Order of two Bloch levels at Γ in a hexagonal lattice with space group P6̄

A particle in the infinite continuum has H = −∇² + V, with

V = 0.4 C₁ + 0.3 C₂ − 0.1 C₃
C₁ = cos z
C₂ = [sin x − sin y − sin(x − y)] cos z
C₃ = [sin(2x − y) − sin(x − 2y) − sin(x + y)] cos z

The coordinates are the phases bᵢ·r of the cell's reciprocal basis, so ∇² = ∂x² + ∂x∂y + ∂y² + 0.25∂z², with energies in units of ħ²b₁²/2m. Reciprocal vectors G = (h, j, l) have integer entries, and |G|² = h² + hj + j² + 0.25l².

At Bloch vector k = (0, 0, 0), sector A is odd under (x, y, z) → (−x + y, −x, −z). Sector B is even under (−x + y, −x, −z). Bound their lowest levels, E_A and E_B, and Δ = E_B − E_A.

Bounds are rounded outwards (lower ones down, upper ones up). Percentages and bounds on Δ come from the printed numbers.

Term by term V ≥ −(0.4×1 + 0.3×3 + 0.1×3) = −1.6, and subdividing the cell proves V ≥ v = −1.18.

Sector A has symmetrized waves of kinetic energy 0.25, 1, 1.25, …, of which nine are needed.

function | kinetic energy t | mean square
f₁ = sin z | 0.25 | 1/2
f₂ = sin 2z | 1 | 1/2
f₃ = [sin x − sin y − sin(x − y)] sin z | 1.25 | 3/4
f₄ = [sin x − sin y − sin(x − y)] sin 2z | 2 | 3/4
f₅ = sin 3z | 2.25 | 1/2
f₆ = [sin(2x − y) − sin(x − 2y) − sin(x + y)] sin z | 3.25 | 3/4
f₇ = [sin x − sin y − sin(x − y)] sin 3z | 3.25 | 3/4
f₈ = [sin(2x − y) − sin(x − 2y) − sin(x + y)] sin 2z | 4 | 3/4
f₉ = [sin(2x − y) − sin(x − 2y) − sin(x + y)] sin 3z | 5.25 | 3/4

C₁f₁ = (1/2) f₂
C₂f₁ = (1/2) f₄
C₃f₁ = (1/2) f₈
Vf₁ = 0.2 f₂ + 0.15 f₄ − 0.05 f₈
C₁f₂ = (1/2) f₁ + (1/2) f₅
C₂f₂ = (1/2) f₃ + (1/2) f₇
C₃f₂ = (1/2) f₆ + (1/2) f₉
Vf₂ = 0.2 f₁ + 0.15 f₃ + 0.2 f₅ − 0.05 f₆ + 0.15 f₇ − 0.05 f₉

So f₁ has energy θ = 0.25, and squared couplings (after normalization) w₂ = 0.2² = 0.04, w₄ = 0.15²×(3/2) = 0.03375 and w₈ = 0.05²×(3/2) = 0.00375. Orthogonal to f₁ and f₂, H ≥ t + v ≥ 1.25 − 1.18 = 0.07. So E = 0.022 is a lower bound if the Schur complement of H − E on f₁ and f₂ is nonnegative. Each other function lowers that by at most the product of its couplings over t + v − E, which leaves 1/2 × [[a, b], [b, c]], with
a = 0.228 − 0.03375/0.798 − 0.00375/2.798 ≥ 0.1843
c = 0.978 − 0.03375/0.048 − 0.04/1.048 − 0.0375/2.048 − 0.00375/4.048 ≥ 0.2174
b = 0.2
As a > 0 and ac ≥ b², E_A ≥ 0.022. From above, f₁ + u f₂ has energy (0.25 + 0.4 u + u²)/(1 + u²), and u = −0.25 gives E_A ≤ 0.200.

Sector B starts at t = 0, 0.25, 1, …, of which nine are needed.

function | t | mean square
g₁ = 1 | 0 | 1
g₂ = cos z | 0.25 | 1/2
g₃ = sin x − sin y − sin(x − y) | 1 | 3/2
g₄ = cos 2z | 1 | 1/2
g₅ = [sin x − sin y − sin(x − y)] cos z | 1.25 | 3/4
g₆ = [sin x − sin y − sin(x − y)] cos 2z | 2 | 3/4
g₇ = sin(2x − y) − sin(x − 2y) − sin(x + y) | 3 | 3/2
g₈ = [sin(2x − y) − sin(x − 2y) − sin(x + y)] cos z | 3.25 | 3/4
g₉ = [sin(2x − y) − sin(x − 2y) − sin(x + y)] cos 2z | 4 | 3/4

C₁g₁ = g₂
C₂g₁ = g₅
C₃g₁ = g₈
Vg₁ = 0.4 g₂ + 0.3 g₅ − 0.1 g₈
C₁g₂ = (1/2) g₁ + (1/2) g₄
C₂g₂ = (1/2) g₃ + (1/2) g₆
C₃g₂ = (1/2) g₇ + (1/2) g₉
Vg₂ = 0.2 g₁ + 0.15 g₃ + 0.2 g₄ + 0.15 g₆ − 0.05 g₇ − 0.05 g₉

Here θ = 0, and w₂ = 0.4²/2 = 0.08, w₅ = 0.3²×(3/4) = 0.0675 and w₈ = 0.1²×(3/4) = 0.0075. Keeping g₁ and g₂, with E = −0.45 below 1 − 1.18:
a = 0.45 − 0.0675/0.52 − 0.0075/2.52 ≥ 0.317
c = 0.35 − 0.05375/0.27 − 0.016875/1.27 − 0.00375/2.27 − 0.001875/3.27 ≥ 0.135
b = 0.2
As a > 0 and ac ≥ b², E_B ≥ −0.45. From above, g₁ + u g₂ has energy (0.4 u + 0.125 u²)/(1 + 0.5 u²), and u = −0.92 gives E_B ≤ −0.18.

So far −0.65 ≤ Δ ≤ −0.202, which already puts B lower. Now let P project on a sector's n functions of least kinetic energy, listed above or not. Ritz's upper bound ignores the rest. Schur's lower bound keeps the couplings to them, but lowers V to −1.18 among them. Aronszajn's lowers W = V + 1.18 ≥ 0 to WP(PWP)⁻¹PW, and also bounds the second level, which Temple's inequality needs.

sector | n | Ritz (upper) | Schur | Aronszajn | Temple | (upper − best lower)/splitting | time
A | 1 | 0.25 | −0.27 | −0.24 | no bound | 109% | 4 ms
A | 4 | 0.199 | 0.136 | 0.144 | 0.114 | 12% | 5 ms
A | 11 | 0.1741 | 0.1722 | 0.1722 | 0.1669 | 0.42% | 5 ms
A | 25 | 0.172734 | 0.172714 | 0.172714 | 0.172561 | 0.0044% | 7 ms
A | 58 | 0.17271723 | 0.17271706 | 0.17271706 | 0.17271486 | 3.8×10⁻⁵% | 14 ms
B | 1 | 0.00 | −1.02 | −0.95 | no bound | 211% | 5 ms
B | 5 | −0.21 | −0.42 | −0.36 | −0.57 | 33% | 5 ms
B | 12 | −0.2744 | −0.2799 | −0.2796 | −0.2981 | 1.2% | 6 ms
B | 27 | −0.27820 | −0.27835 | −0.27835 | −0.27957 | 0.033% | 8 ms
B | 61 | −0.27832631 | −0.27832712 | −0.27832711 | −0.27834073 | 0.00018% | 12 ms

Hence −0.45104434 ≤ Δ ≤ −0.45104337, and B is lower. Among all the levels at this k (uncertified), E_A is band 2 and E_B is band 1.

First-order perturbation theory gives Δ = −0.25. Second order gives 0.25 − 0.04/0.75 − 0.03375/1.75 − 0.00375/3.75 ≈ 0.17638 for A, which is provably too high, by about 0.81% of |Δ|. For B it gives 0 − 0.08/0.25 − 0.0675/1.25 − 0.0075/3.25 ≈ −0.37631, which is provably too low, by about 22% of |Δ|.

Against E_A ≈ 0.172717, at n = 11 the Ritz value, 0.174023, is 0.001306 too high and the Schur bound, 0.172209, is 0.000508 too low. The omitted part of the state has mean kinetic energy 4.2 and mean potential −0.1 (uncertified), where the bound assumes −1.18. Giving every omitted function the least of their kinetic energies, 4, makes the Schur bound 0.172088, which multiplies its error by 1.2. Using the floor −1.6 instead makes the Schur bound 0.171881, which multiplies its error by 1.6.